An exciton in a spherical nanocrystal with an ionized acceptor

An electron (1) and a hole (2) have the mass ratio m₂/m₁ = 1.5. In excitonic units, without image forces, H = −0.3∇₁² − 0.2∇₂² + 2/r₁ − 2/r₂ − 1/r₁₂, in the continuum ball r < 0.5, with ψ = 0 at its wall. Enclose E, the lowest L = 0 level.

Bounds are rounded outwards (lower ones, floors and orbital energies down, and upper ones and Ritz values up). Gaps and differences come from the printed numbers.

With T₁ and T₂ the kinetic terms, 0.2T₁ + 0.01T₂ − 1/r₁₂ is hydrogen-like with 1/μ = 0.124, so it's at least −μ/2 ≥ −4.04. The rest, with 0.8T₁ and 0.99T₂, has independent particles. Their orbitals, bounded by local energies and named as in hydrogen, put floors under the first levels. The last column is an estimate from above, from the largest basis below.
level | orbitals | their energies | floor | Ritz value
1 | 1s 1s | 18.49, −3.45 | 11.00 | 13.82
2 | 2p 2p | 26.62, 8.35 | 30.93 | 35.57
3 | 1s 2s | 18.49, 18.33 | 32.78 | 36.81
4 | 2s 1s | 49.87, −3.45 | 42.38 | 51.98
5 | 3d 3d | 38.36, 19.69 | 54.01 | 62.49
Given a floor ρ under level 2, Temple's inequality is E ≥ ⟨H⟩ − variance/(ρ − ⟨H⟩) for ⟨H⟩ < ρ. Lehmann's method optimizes it, and can use any later floor that exceeds the previous level's Ritz value, as at levels 2, 4 and 5.

Let x₁, x₂ and x₁₂ be the distances in units of the radius. Trial functions are (1 − x₁)(1 − x₂) times a polynomial Q in them.
Q = 1 has, in the unit ball, ⟨−½∇₁²⟩ = 5, ⟨−½∇₂²⟩ = 5, ⟨1/x₁⟩ = 5/2, ⟨1/x₂⟩ = 5/2 and ⟨1/x₁₂⟩ = 25/14. In H these count 2.4, 1.6, 4, −4 and −2 times. So ⟨H⟩ ≈ 12.000 + 8.000 + 10.000 − 10.000 − 3.571, and E ≤ 16.43. With variance 184.6, Temple subtracts 184.6/14.50: E ≥ 3.6, which is weaker than level 1's floor.
Q = 2 + x₁ − 2x₂ has ⟨−½∇₁²⟩ = 89/17, ⟨−½∇₂²⟩ = 101/17, ⟨1/x₁⟩ = 75/34, ⟨1/x₂⟩ = 54/17 and ⟨1/x₁₂⟩ = 1383/748. So ⟨H⟩ ≈ 12.565 + 9.506 + 8.824 − 12.706 − 3.698, and E ≤ 14.50. With variance 97.667, Temple subtracts 97.667/16.439: E ≥ 8.54, which is weaker than level 1's floor.
Q = 10 + 17x₁ − 15x₂ − 3x₁₂ − 8x₁² − 6x₁x₂ + 8x₂² − 2x₁x₁₂ + x₂x₁₂ + x₁₂² has ⟨−½∇₁²⟩ ≈ 5.07416, ⟨−½∇₂²⟩ ≈ 6.24662, ⟨1/x₁⟩ = 334949/150011, ⟨1/x₂⟩ ≈ 3.31950 and ⟨1/x₁₂⟩ ≈ 1.97913. So ⟨H⟩ ≈ 12.178 + 9.995 + 8.931 − 13.278 − 3.958, and E ≤ 13.87. With variance 8.671, Temple subtracts 8.671/17.06: E ≥ 13.35.

All Q up to a given degree, with gaps relative to ⟨1/r₁₂⟩ ≈ 3.96:
degree | functions | level whose floor is used | Lehmann lower | Ritz upper | relative gap | seconds, given the integrals
0 | 1 | 2 | 3 | 16.5 | 3.4 | 0.008
1 | 4 | 2 | 10.0 | 14.38 | 1.1 | 0.01
2 | 10 | 2 | 13.41 | 13.860 | 0.11 | 0.01
3 | 20 | 4 | 13.798 | 13.8222 | 0.0061 | 0.02
4 | 35 | 5 | 13.81879 | 13.819751 | 2.4e-4 | 0.02
5 | 56 | 5 | 13.819594 | 13.8196580 | 1.6e-5 | 0.02
7 | 120 | 5 | 13.8196505 | 13.81965379 | 8.3e-7 | 0.03
9 | 220 | 5 | 13.81965318 | 13.81965368 | 1.3e-7 | 0.07
The first of these printed bounds to beat the floor 11.00 is at degree 2.

At degree 5, keeping only some powers of x₁₂, with the best Ritz value standing for E:
powers | functions | Lehmann | Ritz | E − Lehmann | Ritz − E
0 only | 21 | 13.58 | 13.916 | 0.24 | 0.096
0, 2, 4 | 34 | 13.733 | 13.833 | 0.087 | 0.013
0, 1 | 36 | 13.805 | 13.8234 | 0.015 | 0.0037

The best function's kinetic energies are 12.24 and 10.23, and the central charge contributes 8.822 and −13.51 (uncertified). As the radius varies:
radius | lower | upper
0.3 | 46.6699 | 46.6700
0.4 | 24.1030 | 24.1031
0.5 | 13.8196 | 13.8197
0.6 | 8.3046 | 8.3047